Weighted cluster bounds for the t–J–V model on the Lieb lattice at n = 5/9

Spin-½ electrons move on an infinite two-dimensional lattice with sites A, B and C in each cell, and the operators c are projected so that no site is doubly occupied. Each cell's bonds, with the far end's cell offset in brackets, are A–B, A–C, B–A(1,0), C–A(0,1). Coordination numbers are 4 for A, and 2 for B and C.

  H = Σ_bonds [−t T_ij + V n_i n_j + J(S_i·S_j − (1/4) n_i n_j)],

with T_ij = Σ_σ (c†_iσ c_jσ + h.c.), n_i = n_i↑ + n_i↓ and S_i the spin at i. Here t = 1, V = 2 and J = 2. There are n = 5/9 electrons per site, or 5/3 per cell, and e is the ground-state energy per site. How well do clusters of 2 to 10 sites bound e from below?

Bounds are rounded outwards (lower ones down, upper ones up), and levels are rounded down unless marked “about”. Unless stated otherwise, gaps and percentages come from the printed numbers.

Single bonds. Sharing each site's terms equally among its bonds writes H − μ Σ n_i, with μ = 2.5, as a sum of two-site operators h.
  4 per cell (1 = A, 2 = B): h = −T_12 + 2 S_1·S_2 + 1.5 n_1 n_2 − 0.625 n_1 − 1.25 n_2. With N = 0 to 2 electrons the lowest levels are 0, −0.9375 − 0.0625√281 ≥ −1.9852 and −1.875.
A cell has ⟨Σ n_i⟩ = 5/3, so e ≥ [4 × (−1.9852) + 2.5 × 5/3]/3 ≥ −1.2581.

Upper bounds come from trial states. Uncorrelated sites, filled at random, have energy 50/81. A Fermi sea with one fixed spin direction on each site in a tripled cell (a net spin of 0.28 per site, densities that differ by up to 0.68 on equivalent sites) gives e ≤ −0.2591. Separate strips holding 11/12 of the bonds, in matrix-product states of bond dimension 120, give e ≤ −0.4273. A gap is the distance from a lower bound to −0.4273, relative to the energy 50/81 + 0.4273 ≈ 1.0446 gained over the uncorrelated sites.

Anderson's clusters. Averaging a ground state over the lattice's symmetries keeps its energy and gives equivalent terms equal means. The equivalent sites are B ~ C. So if a cluster operator h has the same total coefficient, for each type of term, as one cell of H − μ Σ n_i, then 3e − (5/3)μ = ⟨h⟩, which is at least the lowest level λ of h over all sectors of particle number and Sᶻ. Each bound has its own best μ, and a cluster's means refer to a mixture of the lowest states of h with the right density. The table gives the lower bound on e when each total is shared equally, and when the shares are optimized. Sites are named by position, so B10 is site B of cell (1,0).
row | sites | shape | bonds | largest sector | equal weights | optimized | gap | seconds
(a) | A00 B00 C00 | path | 2 | 6 | −0.9429 | −0.9429 | 49% | <0.1
(b) | A00 B00 A10 | path | 2 | 6 | −0.9429 | −0.9429 | 49% | <0.1
(c) | B01 C10 A11 B11 | star | 3 | 12 | −0.7836 | −0.7836 | 34% | <0.1
(d) | A00 B00 C00 A01 | path | 3 | 12 | −0.9476 | −0.8918 | 44% | <0.1
(e) | B01 C10 A11 B11 C11 | star | 4 | 30 | −0.5903 | −0.5903 | 16% | <0.1
(f) | A01 B01 C10 A11 B11 C11 | tree | 5 | 90 | −0.6962 | −0.5694 | 14% | 0.1
(g) | B00 B01 A10 B10 C10 A11 B11 | tree | 6 | 210 | −0.7709 | −0.7002 | 26% | 0.2
(h) | A01 B01 A10 C10 A11 B11 C11 | tree | 6 | 210 | −0.7358 | −0.5611 | 13% | 0.2
(i) | A00 B00 C00 A01 B01 A10 C10 A11 | 8-ring | 8 | 560 | −0.7421 | −0.7421 | 30% | 0.1
(j) | A01 B01 A10 C10 A11 B11 C11 A12 | tree | 7 | 560 | −0.7484 | −0.5518 | 12% | 0.6
(k) | A00 B00 C00 A01 B01 C01 A10 C10 A11 | 8-ring, one dangling site | 9 | 1680 | −0.6977 | −0.6645 | 23% | 0.9
(l) | A01 B01 A10 C10 A11 B11 C11 A12 A21 | tree | 8 | 1680 | −0.7336 | −0.5448 | 11% | 0.7
(m) | A01 B01 C01 A02 B02 C10 A11 B11 C11 A12 | 8-ring, two dangling sites | 10 | 4200 | −0.6796 | −0.5584 | 13% | 4
With equal weights (d), (f), (g), (h), (i), (j), (k), (l) and (m) each lose to some smaller cluster. Optimized, (f) with 6 sites beats every equal-weight row. At equal size, optimized (j) beats (i) and (l) beats (k) despite having fewer bonds.

Number the sites as listed, from 1. Row (d) has bonds 12 13 34. Its optimized weights, at μ = 1.57, round to
  h = −0.34 T_12 − 2.61 T_13 − 1.05 T_34 + 3.37 S_1·S_2 + 1.86 S_1·S_3 + 2.77 S_3·S_4 + 2.68 n_1 n_2 − 0.5 n_1 n_3 + 3.82 n_3 n_4 + 0.41 n_1 − 1.98 n_4 − 0.97 n_2 − 2.17 n_3.
With 0, 1, 2, … electrons the lowest levels are about 0.00, −4.17, −5.292, −5.294, −3.44. The proved minimum gives e ≥ [−5.2944 + 1.57 × 5/3]/3 ≥ −0.8926. A separate certificate, not shown, has less rounded coefficients, and its own minimum over all particle numbers gives −0.8918.

Row (f) has bonds 12 24 34 45 46. Its optimized weights, at μ = 1.47, round to
  h = −0.22 T_12 − 1.15 T_24 − 2.63(T_34 + T_45 + T_46)/3 + 0.84 S_1·S_2 + 2.34 S_2·S_4 + 4.82(S_3·S_4 + S_4·S_5 + S_4·S_6)/3 + 0.5 n_1 n_2 + 1.56 n_2 n_4 + 3.94(n_3 n_4 + n_4 n_5 + n_4 n_6)/3 − 0.07 n_1 − 1.4 n_4 − 0.77 n_2 − 2.17(n_3 + n_5 + n_6)/3.
The levels are about 0.00, −3.01, −4.158, −4.160, −4.158, −4.152, −1.51. The proved minimum gives e ≥ [−4.1601 + 1.47 × 5/3]/3 ≥ −0.5701. A separate certificate with less rounded coefficients gives −0.5694.

Row (l) has bonds 12 25 34 45 56 57 69 78. In its certificate, at μ = 1.27, h is the sum over rows of the coefficient times the average of the operators.
operators | equal share | mean at equal shares (uncertified) | optimized coefficient, rounded
T_ij, total −4:
  T_12, T_34, T_69, T_78 | 1/2 | 0.82 | −0.42
  T_25, T_45, T_56, T_57 | 1/2 | 0.38 | −3.58
S_i·S_j, total 8:
  S_1·S_2, S_3·S_4, S_6·S_9, S_7·S_8 | 1/2 | −0.08 | 1.65
  S_2·S_5, S_4·S_5, S_5·S_6, S_5·S_7 | 1/2 | −0.04 | 6.35
n_i n_j, total 6:
  n_1 n_2, n_3 n_4, n_6 n_9, n_7 n_8 | 1/2 | 0.12 | 1.3
  n_2 n_5, n_4 n_5, n_5 n_6, n_5 n_7 | 1/2 | 0.12 | 4.7
n_i on A, total −1.27:
  n_1, n_3, n_8, n_9 | 4/5 | 0.49 | −0.4
  n_5 | 1/5 | 0.29 | −0.87
The terms that leave no choice add −2.54(n_2 + n_4 + n_6 + n_7)/4.
The levels are about 0.00, −2.55, −3.61, −3.67, −3.750, −3.751, −3.746, −3.728, −3.756, −0.92. The proved minimum gives e ≥ [−3.7562 + 1.27 × 5/3]/3 ≥ −0.5466. A separate certificate with less rounded coefficients gives −0.5448. Equal weights let ⟨T_12⟩ exceed ⟨T_25⟩ by 0.44, and the optimum brings both to about 0.51.

Reweighting (l) gains 0.1888, or 62% of its gap at equal weights. By the unrounded bounds of separate runs, reweighting only T_ij gives 84% of that gain, only n_i gives 9%, only S_i·S_j gives 2% and only n_i n_j gives under 1%. Reweighting all but T_ij gives 71%, all but n_i gives 97%, all but S_i·S_j gives 88% and all but n_i n_j gives 95%.

The gap 0.1175 of (l) splits among the terms of H by the difference of their uncertified means:
term | coefficient per site | mean in the bound | in the best trial state | part of the gap
T_ij | −4/3 | 0.512 | 0.424 | 0.117
S_i·S_j | 8/3 | −0.075 | −0.059 | 0.043
n_i n_j | 2 | 0.169 | 0.148 | −0.042

Result: −0.5448 ≤ e ≤ −0.4273, a gap of 11%. The lower bound comes from the separate certificate for row (l). The best mean-field energy found, −0.2591, is too high by 0.1682 to 0.2857.